The head of the 2 ← 0 band of ²⁰⁵Tl¹⁹F

For the ¹Σ⁺ state of ²⁰⁵Tl¹⁹F, let ρ = r/(2.099 Å) > 0 be the scaled bond length and z = 1 − 1/ρ. At rotational quantum number J, in cm⁻¹,

H_J = 0.2201(−d²/dρ² + J(J + 1)/ρ²) + V, V = 261200z² − 340000z³ − 98000z⁴ − 750000z⁵ + 9400000z⁶.

The constant B = 0.2201 belongs to the reduced mass 17.387 u. V was fitted to CCSD(T)/def2-TZVPP energies from 1.89 to 2.48 Å (rms error 2 cm⁻¹ about its unrounded minimum) and made to keep a single well outside that range; the rounded numbers define H_J.

Its eigenvalues are E(v, J), v = 0, 1, …. The R branch has lines R(J) = E(2, J + 1) − E(0, J). Find a J at which they stop rising and turn back, and prove it. All claims are about this model, not about experiment.

Bounds, including derived ones, are rounded outwards (lower ones down, upper ones up). Widths come from the rounded bounds, not all of which are printed.

An uncertified grid solution has rotational constants B₀ = 0.219399 and B₂ = 0.216581. With m = J + 1 the lines are then near 945.20 + 0.43598m − 0.002818m², highest at J ≈ 76.4. The centrifugal term −4Dm³, with D = 0.2201²/261200 = 1.85×10⁻⁷, moves this to 74.1, and the grid's own lines peak at J = 74. A proof needs opposite signs for

R(74) − R(73) = E(2, 75) − E(2, 74) − E(0, 74) + E(0, 73),
R(75) − R(74) = E(2, 76) − E(2, 75) − E(0, 75) + E(0, 74).

Upper bounds alone decide neither. Sharp lower bounds up to v = 2 need a rough one on v = 3. Sturm's theorem gives V ≥ 194700z² on z < 1. This Kratzer potential has the exact levels 194700·(1 − g/n²), with g = 194700/0.2201 = 884597.910 and n = v + ½ + √(g + (J + ½)²). Hence E(3, 73) ≥ 2609.7 (n = 946.898198), E(3, 74) ≥ 2641.5 (n = 946.976635), E(3, 75) ≥ 2673.8 (n = 947.056124) and E(3, 76) ≥ 2706.4 (n = 947.136667).

At J = 75, the 3 functions ρ^(1071.1 + k) exp(−1060ρ), k = 0, 1, 2, have Ritz values θ = 1483.795, 1950.820, 2413.344, rounded up. The residuals (H − θᵢ)φᵢ of the Ritz vectors have the Gram matrix

G ≈ [72.946, −33.317, 13.719; −33.317, 288.70, −116.09; 13.719, −116.09, 703.19].

The distances to 2673.8 are d = 1190.0, 722.98, 260.46. Lehmann's lower bounds are the eigenvalues of the matrix form of Temple's formula,

θᵢδᵢⱼ − Gᵢⱼ/√(dᵢdⱼ) ≈ [1483.733, 0.036, −0.025; 0.036, 1950.420, 0.268; −0.025, 0.268, 2410.644],

namely E(0, 75) ≥ 1483.733, E(1, 75) ≥ 1950.420 and E(2, 75) ≥ 2410.643.

The table's first two rows take their upper bounds from ρ^1071.1 to ρ^1073.1, times exp(−1060ρ), and each later row adds one power at either end. Widths of enclosures are relative to 2B = 0.4402, the spacing of lines near the band's origin. Bounds that are not printed are kept to 7 decimals. Lehmann's times leave out optimizing the Kratzer potential and the exponents.

lower bounds | width of E(0, 75) | width of E(2, 75) | R(74) − R(73) | R(75) − R(74) | time
Kratzer | 7350% | 33100% | [−178, 179] | [−178, 179] | 300 ms
Lehmann, 3 functions | 14% | 614% | [−2.8, 2.8] | [−2.8, 2.8] | 30 ms
Lehmann, 5 functions | 0.011% | 587% | [−2.6, 2.6] | [−2.6, 2.6] | 30 ms
Lehmann, 7 functions | 0.00039% | 0.96% | [−0.0023, 0.0063] | [−0.0083, 0.0002] | 30 ms
Lehmann, 9 functions | 2.3×10⁻⁵% | 0.014% | [0.00190, 0.00202] | [−0.00416, −0.00401] | 40 ms
Lehmann, 11 functions | 2.3×10⁻⁵% | 0.00080% | [0.0019605, 0.0019676] | [−0.0040837, −0.0040764] | 50 ms

Both signs are first decided with 9 functions. The last row gives

J | E(0, J) | E(2, J + 1) | R(J)
73 | [1418.9786382, 1418.9786383] | [2380.6774867, 2380.6774901] | [961.6988484, 961.6988519]
74 | [1451.1480099, 1451.1480100] | [2412.8488224, 2412.8488259] | [961.7008124, 961.7008160]
75 | [1483.7437603, 1483.7437604] | [2445.4404927, 2445.4404963] | [961.6967323, 961.6967360]

So the R branch of ²⁰⁵Tl¹⁹F turns back at J = 74, about 16.5 cm⁻¹ above the band's origin. The rigid estimate 76.4 is 2 lines too late, and the corrected one, 74.1, names the right line.

Gaps and ratios use the printed bounds unless stated. Intermediate decimals and uncertified values are each rounded from full precision, but the formula for the lines and both estimates of J use the printed constants.